The order of the levels of the Lennard-Jones (8,6) potential

In the continuum in three dimensions, H = −∇² + V(r) (ħ = 1, mass ½), with V(r) = 150(3/r⁸ − 4/r⁶). A level's label starts with its number of radial nodes plus one. In what order do the lowest levels come, and how short a proof does each step have?

Bounds are rounded outwards (lower ones down, upper ones up), and each staircase's heights away from the curve that it bounds, sometimes with an extra margin. Gaps between levels come from the printed numbers.

At a fixed energy ε, the reduced radial function obeys w″ = Qw, with Q = ℓ(ℓ + 1)/r² + (V − ε). By Sturm's theorem its zeros count the sector's levels below ε, and raising Q can only remove zeros. So a staircase above Q can prove that one level is below ε, and a staircase below Q that the next is above. The table lists consecutive levels from a validated integration, with the running number of states, not counting spin. It then gives the gap to the next level, between the middles of their intervals and relative to the lower one's binding energy, a separating ε, and the fewest steps found for the two staircases, with at most 60 each and round radii.

level | E between | states | gap | ε | steps
1s | −96.74 and −96.73 | 1 | 1.8% | – | none found
1p | −94.98 and −94.97 | 4 | 3.7% | – | none found
1d | −91.48 and −91.47 | 9 | 5.7% | −89 | 51 + 38
1f | −86.25 and −86.24 | 16 | 8.0% | −83 | 38 + 27
1g | −79.32 and −79.31 | 25 | 11% | −75 | 29 + 22
1h | −70.73 and −70.72 | 36 | 14% | −66 | 26 + 16
1i | −60.53 and −60.52 | 49 | 19% | −55 | 21 + 13
1j | −48.80 and −48.79 | 64 | 27% | −42 | 17 + 12
1k | −35.62 and −35.61 | 81 | – | – | –

Two of these pairs of staircases are written out below. On a step of height ±k², let a be k times its length. Then y = w′/w becomes k(y + k tanh a)/(k + y tanh a) for +k², and k(y − k tan a)/(k + y tan a) for −k². w starts at zero, and the last step adds a zero if it's entered with y < −k. A wall is an infinitely high step, which starts w at zero or ends the count. Each row gives the radius where a step ends, its height (proved in interval arithmetic), a, the new y and the zeros so far. The proof itself uses unrounded a and y.

For 1i < −55, Q = 450/r⁸ − 600/r⁶ + 42/r² + 55, and a staircase above Q must give at least one zero:
r | height | a | y | zeros
0.775 | wall | – | ∞ | 0
0.825 | 813.7 | 1.426 | 32.02 | 0
0.855 | 310.7 | 0.5288 | 21.57 | 0
0.88 | 152.4 | 0.3086 | 16.59 | 0
0.9 | 68.6 | 0.1657 | 13.51 | 0
0.92 | 23.3 | 0.09654 | 11.01 | 0
0.94 | −8 | 0.05657 | 8.889 | 0
0.96 | −28.9 | 0.1075 | 7.051 | 0
0.985 | −42.1 | 0.1622 | 5.085 | 0
1.045 | −50.8 | 0.4276 | 1.386 | 0
1.07 | −46.2 | 0.1699 | 0.2119 | 0
1.095 | −40.3 | 0.1587 | −0.7998 | 0
1.12 | −33.7 | 0.1451 | −1.682 | 0
1.145 | −26.9 | 0.1297 | −2.463 | 0
1.175 | −18.7 | 0.1297 | −3.270 | 0
1.205 | −10.8 | 0.09859 | −3.987 | 0
1.24 | −2.2 | 0.05191 | −4.724 | 0
1.285 | 7.7 | 0.1249 | −5.554 | 0
1.355 | 20.6 | 0.3177 | −6.666 | 0
1.495 | 38.1 | 0.8642 | −9.586 | 0
∞ | 59.6 | – | k ≈ 7.720 | 1

For 1j > −55, Q = 450/r⁸ − 600/r⁶ + 56/r² + 55, and a staircase below Q must give no zeros:
r | height | a | y | zeros
0.83 | 299 | 14.35 | 17.29 | 0
0.87 | 116.3 | 0.4314 | 13.12 | 0
0.9 | 40.5 | 0.1909 | 10.31 | 0
0.93 | −3.5 | 0.05612 | 7.793 | 0
0.96 | −27 | 0.1559 | 5.646 | 0
1.08 | −40 | 0.7589 | −0.1909 | 0
1.115 | −32 | 0.1980 | −1.335 | 0
1.15 | −23.9 | 0.1711 | −2.288 | 0
1.185 | −15 | 0.1356 | −3.062 | 0
1.225 | −6.1 | 0.09879 | −3.771 | 0
1.28 | 3.5 | 0.1029 | −4.511 | 0
1.365 | 15.2 | 0.3314 | −5.181 | 0
∞ | 29.6 | – | k ≈ 5.441 | 0

For 1j < −42, Q = 450/r⁸ − 600/r⁶ + 56/r² + 42, and a staircase above Q must give at least one zero:
r | height | a | y | zeros
0.785 | wall | – | ∞ | 0
0.84 | 689.6 | 1.444 | 29.36 | 0
0.875 | 228.9 | 0.5295 | 18.90 | 0
0.905 | 87.9 | 0.2813 | 13.83 | 0
0.93 | 18.4 | 0.1072 | 10.63 | 0
0.955 | −16.4 | 0.1012 | 8.066 | 0
0.98 | −37.1 | 0.1523 | 5.927 | 0
1.065 | −47.9 | 0.5883 | 0.8338 | 0
1.1 | −40.4 | 0.2225 | −0.5866 | 0
1.13 | −33 | 0.1723 | −1.615 | 0
1.165 | −24.1 | 0.1718 | −2.617 | 0
1.2 | −15.3 | 0.1369 | −3.476 | 0
1.24 | −6.1 | 0.09879 | −4.324 | 0
1.3 | 6 | 0.1470 | −5.342 | 0
1.39 | 20.1 | 0.4035 | −6.668 | 0
1.665 | 41.7 | 1.776 | −22.80 | 0
∞ | 49.2 | – | k ≈ 7.014 | 1

For 1k > −42, Q = 450/r⁸ − 600/r⁶ + 72/r² + 42, and a staircase below Q must give no zeros:
r | height | a | y | zeros
0.84 | 251.5 | 13.32 | 15.86 | 0
0.885 | 80.9 | 0.4047 | 11.52 | 0
0.92 | 14.3 | 0.1324 | 8.577 | 0
0.955 | −19.6 | 0.1550 | 6.053 | 0
1.08 | −37.6 | 0.7665 | 0.07642 | 0
1.115 | −31.3 | 0.1958 | −1.031 | 0
1.15 | −24 | 0.1715 | −1.950 | 0
1.19 | −15.9 | 0.1595 | −2.813 | 0
1.235 | −6.6 | 0.1156 | −3.564 | 0
1.29 | 3.2 | 0.09839 | −4.211 | 0
1.385 | 13.7 | 0.3516 | −4.810 | 0
∞ | 27.7 | – | k ≈ 5.263 | 0